Bounds from concavity in the periodic Anderson model on the dimerized zigzag ladder at n = 1

Spin-½ electrons move on an infinite one-dimensional lattice with sites A and B in each cell. Each site i also has a second orbital, labelled i′. Each cell's bonds, with the far end's cell offset in brackets, are of three types:
  α (strong): A–B, with t = 1
  β (weak): B–A(1), with t = 0.3
  γ (second neighbours): A–A(1), B–B(1), with t = −0.2
Each site has four bonds.

  H = −Σ_bonds t T_ij + Σ_sites [U₂ d_i′ − v T_ii′],

with T_ij = Σ_σ (c†_iσ c_jσ + h.c.), n_i = n_i↑ + n_i↓ and d_i = n_i↑ n_i↓. Here U₂ = 2 and v = 1.5. There is n = 1 electron per site, and e is the ground-state energy per site. What do energy bounds at other values of U₂ prove about w = ⟨∂H/∂U₂⟩ per site, in any ground state at U₂ = 2?

Bounds on e and w are rounded outwards (lower ones down, upper ones up). Gaps come from the printed numbers.

Here w = ⟨d_i′⟩, averaged over equivalent terms. The ground state at U₂ = 2 is a trial state at any other U₂, so e(U₂) ≤ e(2) + (U₂ − 2)w. A lower bound at a larger U₂ therefore limits w from below, and one at a smaller U₂ from above.

Lower bounds come from Anderson's argument. In a symmetry-averaged state equivalent terms have equal means, so one cell of H − μ Σ (n_i + n_i′) has the same mean as any cluster operator h with the same total coefficient for each type of term. That mean is at least the lowest level of h over all particle numbers. All sites are equivalent. The coefficients are optimized on the sites A0 B0 A1, and then on A0 B0 A1 B1, there with T_ij and S_i·S_j allowed on further pairs (S_i the spin at i), in 5 s a point. Sites are named by position, so B1 is site B of cell 1. Upper bounds are from matrix-product states of bond dimension up to 56. The gap between the two is given relative to the energy that the upper bound gains over uncorrelated sites, filled at random so as to minimize just the on-site terms.

At U₂ = 2, with sites numbered from 1 as listed, the coefficients on three sites, at μ = −1.92, round to
  h = −1.8 T_11′ − T_22′ − 0.2 T_33′ − T_12 − 0.3 T_23 + 0.4 T_13 + 2.65 d_1′ + 1.38 d_2′ − 0.03 d_3′ + 2.13 n_1 + 1.45 n_2 + 0.26 n_3 + 2.3 n_1′ + 1.25 n_2′ + 0.29 n_3′.
With 0, 1, 2, … electrons the lowest levels are about 0.00, −0.21, −0.356, −0.356, −0.357, 0.04, 0.43, 1.46, 2.79, 5.54, 8.76, 13.48, 19.36. The proved minimum gives e ≥ [−0.3568 − 1.92 × 2]/2 = −2.0984. A separate certificate, not shown, has less rounded coefficients, and its own minimum over all particle numbers gives −2.0981.

At U₂ = 4, the coefficients on three sites, at μ = −1.88, round to
  h = −2.1 T_11′ − 0.79 T_22′ − 0.11 T_33′ − T_12 − 0.3 T_23 + 0.4 T_13 + 5.94 d_1′ + 2.09 d_2′ − 0.03 d_3′ + 2.28 n_1 + 1.28 n_2 + 0.2 n_3 + 2.65 n_1′ + 0.95 n_2′ + 0.16 n_3′.
The levels are about 0.00, −0.25, −0.403, −0.402, −0.402, −0.18, 0.02, 0.99, 2.47, 5.00, 8.37, 13.80, 23.04. The proved minimum gives e ≥ [−0.4029 − 1.88 × 2]/2 ≥ −2.0815. A separate certificate with less rounded coefficients gives −2.0814.

The table's other lower bounds, including all those on 4 sites, come from separate certificates that are not shown. Unless stated otherwise, what follows uses the better lower bound in each row.
U₂ | lower bound, 3 sites | lower bound, 4 sites | upper bound | uncorrelated sites | gap
0 | −2.1330 | −2.1103 | – | – | –
0.5 | −2.1211 | −2.0978 | – | – | –
1 | −2.1118 | −2.0880 | −2.0737 | −1.5000 | 2.5%
1.5 | −2.1044 | −2.0800 | – | – | –
2 | −2.0981 | −2.0734 | −2.0590 | −1.5000 | 2.6%
3 | −2.0886 | −2.0633 | – | – | –
4 | −2.0814 | −2.0558 | −2.0413 | −1.5000 | 2.7%
6 | −2.0716 | −2.0456 | – | – | –
8 | −2.0651 | −2.0390 | – | – | –

The chords from U₂ = 2 are:
  to 0: w ≤ (−2.0590 + 2.1103)/2 ≤ 0.026
  to 0.5: w ≤ (−2.0590 + 2.0978)/1.5 ≤ 0.026
  to 1: w ≤ (−2.0590 + 2.0880) ≤ 0.029
  to 1.5: w ≤ (−2.0590 + 2.0800)/0.5 ≤ 0.042
  to 3: w ≥ (−2.0633 + 2.0590) ≥ −0.005
  to 4: w ≥ (−2.0558 + 2.0590)/2 ≥ 0.001
  to 6: w ≥ (−2.0456 + 2.0590)/4 ≥ 0.003
  to 8: w ≥ (−2.0390 + 2.0590)/6 ≥ 0.003
So 0.003 ≤ w ≤ 0.026, from U₂ = 6 and 0. The trial state has 0.012 (uncertified). With three sites the range is −0.002 to 0.037. The short chord to 3 is not the best, and over so small a step the gap 0.0144 amounts to 0.014 in w.

At U₂ = 1 the best chords go to 4 and 0: w ≥ (−2.0558 + 2.0737)/3 ≥ 0.005 and w ≤ (−2.0737 + 2.1103) ≤ 0.037, against 0.018 in the trial state.
At U₂ = 4 the best chords go to 8 and 1.5: w ≥ (−2.0390 + 2.0413)/4 ≥ 0.000 and w ≤ (−2.0413 + 2.0800)/2.5 ≤ 0.016, against 0.006 in the trial state.
These two ranges overlap, so they do not prove that w changes at all. Concavity also fills in the table: e(2.5) is at least the average of −2.0734 and −2.0633, so at least −2.0684, and at most −2.0590 + 0.5 × (0.026) ≤ −2.0460.